The equation of state of the Hubbard model with exchange on a chain with triangles, four-rings and four sites per cell

Spin-½ electrons move on an infinite one-dimensional lattice with sites A, B, C and D in each cell. Each cell's bonds, with the far end's cell offset in brackets, are of five types:
  α: A–C
  β: B–C, C–D
  γ: B–D
  δ: A–D(1), B–A(1)
  ζ: C–C(1)
Coordination numbers are 3 for A, B and D, and 5 for C.

  H = Σ_bonds [−t T_ij + J S_i·S_j] + Σ_sites U d_i,

with T_ij = Σ_σ (c†_iσ c_jσ + h.c.), n_i = n_i↑ + n_i↓, d_i = n_i↑ n_i↓ and S_i the spin at i. Here t = 1, J = 1 and U = 6. Let e(n) be the ground-state energy per site at n electrons per site. What do bounds on it prove about the chemical potential, the charge gap at n = 3/4 and phase separation?

Bounds are rounded outwards (lower ones down, upper ones up), and the lines' intercepts down. Percentages come from the printed numbers.

Lower bounds come from Anderson's argument. In a symmetry-averaged state equivalent terms have equal means, so one cell of H − μ Σ n_i has the same mean as any cluster operator h with the same total coefficient for each type of term. That mean is at least the lowest level of h over all particle numbers, or the sum of these if several clusters share h. The equivalent sites are B ~ D. The coefficients are optimized on the sites A0 C0 C1 D1 (I) and A0 B1 C1 D1 (II), and then on A0 C0 A1 B1 C1 D1 A2 C2, there with T_ij and S_i·S_j allowed on further pairs, in 6 s a point. Sites are named by position, so B1 is site B of cell 1. Upper bounds are from matrix-product states of bond dimension up to 56. The gap between the two is given relative to the energy that the upper bound gains over uncorrelated sites, filled at random so as to minimize just the on-site terms.

At n = 3/4, with sites numbered from 1 as listed, the coefficients on four sites, at μ = 0.47, round to
  h on I = −T_12 − 1.35 T_34 − 1.23 T_14 − T_23 + S_1·S_2 − 0.91 S_3·S_4 − 0.29 S_1·S_4 + S_2·S_3 + 5.05 d_1 + 6.76 d_4 + 1.72 d_2 + 4.3 d_3 − 0.82 n_1 − 1.17 n_4 + 0.11 n_2 − 0.53 n_3.
  h on II = −0.13 T_23 − 0.52 T_34 − T_24 − 0.77 T_14 + 0.7 S_2·S_3 + 2.21 S_3·S_4 + S_2·S_4 + 2.29 S_1·S_4 + 0.95 d_1 + 2.34 d_2 + 2.9 d_4 − 0.02 d_3 + 0.35 n_1 − 0.58 n_2 + 0.81 n_4 − 0.05 n_3.
With 0, 1, 2, … electrons the lowest levels are about 0.00, −3.06, −5.233, −5.232, −5.233, −2.41, 0.81, 6.10, 13.01 on I; 0.00, −1.31, −2.790, −2.786, −2.785, −2.44, −0.80, 2.89, 7.23 on II. The proved minima give e ≥ [−5.2334 − 2.7902 + 0.47 × 3]/4 ≥ −1.654. A separate certificate, not shown, has less rounded coefficients, and its own minima over all particle numbers give −1.653.

The table's other lower bounds, including all those on 8 sites, come from separate certificates that are not shown. Unless stated otherwise, what follows uses the better lower bound in each row. Each certificate holds at every density, as a line of slope μ below e(n).
n | lower bound, 4 sites | lower bound, 8 sites | upper bound | uncorrelated sites | gap | the better bound's line
1/8 | −0.467 | −0.465 | −0.443 | 0 | 5.0% | −0.012 − 3.626n
1/4 | −0.922 | −0.894 | −0.772 | 0 | 16% | −0.345 − 2.196n
1/2 | −1.715 | −1.279 | −1.179 | 0 | 8.5% | −0.779 − 1.001n
3/4 | −1.653 | −1.396 | −1.222 | 0 | 14% | −1.491 + 0.126n
1 | −1.475 | −1.188 | −0.945 | 0 | 26% | −4.288 + 3.1n
5/4 | −0.090 | 0.143 | 0.398 | 1.500 | 23% | −7.239 + 5.905n
3/2 | 1.624 | 1.792 | 1.980 | 3.000 | 18% | −9.772 + 7.709n
13/8 | 2.608 | 2.764 | 2.854 | 3.750 | 10% | −9.999 + 7.854n
7/4 | 3.715 | 3.767 | 3.825 | 4.500 | 8.6% | −10.366 + 8.076n
Exactly, e(0) = 0 and e(2) = 6.

Since e is convex, its slopes on either side of n lie between those of any chords to a lower and a higher density. The best chords give:
  n = 1/8: μ ≥ (−0.465 − 0)/0.125 ≥ −3.72 and μ ≤ (−0.772 + 0.465)/0.125 ≤ −2.45
  n = 1/4: μ ≥ (−0.894 − 0)/0.25 ≥ −3.58 and μ ≤ (−1.179 + 0.894)/0.25 ≤ −1.14
  n = 1/2: μ ≥ (−1.279 + 0.772)/0.25 ≥ −2.03 and μ ≤ (−1.222 + 1.279)/0.25 ≤ 0.23
  n = 3/4: μ ≥ (−1.396 + 1.179)/0.25 ≥ −0.87 and μ ≤ (−0.945 + 1.396)/0.25 ≤ 1.81
  n = 1: μ ≥ (−1.188 + 1.222)/0.25 ≥ 0.13 and μ ≤ (1.980 + 1.188)/0.5 ≤ 6.34
  n = 5/4: μ ≥ (0.143 + 0.945)/0.25 ≥ 4.35 and μ ≤ (2.854 − 0.143)/0.375 ≤ 7.23
  n = 3/2: μ ≥ (1.792 − 0.398)/0.25 ≥ 5.57 and μ ≤ (3.825 − 1.792)/0.25 ≤ 8.14
  n = 13/8: μ ≥ (2.764 − 0.398)/0.375 ≥ 6.30 and μ ≤ (3.825 − 2.764)/0.125 ≤ 8.49
  n = 7/4: μ ≥ (3.767 − 2.854)/0.125 ≥ 7.30 and μ ≤ (6 − 3.767)/0.25 ≤ 8.94
The charge gap at n = 3/4, the jump of the slope, is at most 1.81 + 0.87 = 2.68. Chords cannot show that it is positive.

If two densities coexist, e is linear between them. That rules out these pairs, and any that enclose them:
  1/8 and 1/2: mixed with weights 2/3 and 1/3, they have energy at least −0.737, but e(1/4) ≤ −0.772;
  1/4 and 3/4: mixed with weights 1/2 and 1/2, they have energy at least −1.145, but e(1/2) ≤ −1.179;
  3/4 and 5/4: mixed with weights 1/2 and 1/2, they have energy at least −0.627, but e(1) ≤ −0.945;
  5/4 and 7/4: mixed with weights 1/4 and 3/4, they have energy at least 2.861, but e(13/8) ≤ 2.854;
  13/8 and 2: mixed with weights 2/3 and 1/3, they have energy at least 3.842, but e(7/4) ≤ 3.825.

At a given μ the density minimizes e − μn. A line a + sn and a trial value Φ of e − μn then require a + (s − μ)n ≤ Φ.
  At μ = −1.5 the state with n = 1/2 reaches −0.429, so n ≥ (−0.429 + 0.012)/(−3.626 + 1.5) ≥ 0.19 and n ≤ (−0.429 + 1.491)/(0.126 + 1.5) ≤ 0.66.
  At μ = 1 the state with n = 3/4 reaches −1.972, so n ≥ (−1.972 + 0.779)/(−1.001 − 1) ≥ 0.59 and n ≤ (−1.972 + 7.239)/(5.905 − 1) ≤ 1.08.
  At μ = 3.5 the state with n = 1 reaches −4.445, so n ≥ (−4.445 + 1.491)/(0.126 − 3.5) ≥ 0.87 and n ≤ (−4.445 + 7.239)/(5.905 − 3.5) ≤ 1.17.
  At μ = 5.5 the state with n = 5/4 reaches −6.477, so n ≥ (−6.477 + 1.491)/(0.126 − 5.5) ≥ 0.92 and n ≤ (−6.477 + 9.772)/(7.709 − 5.5) ≤ 1.50.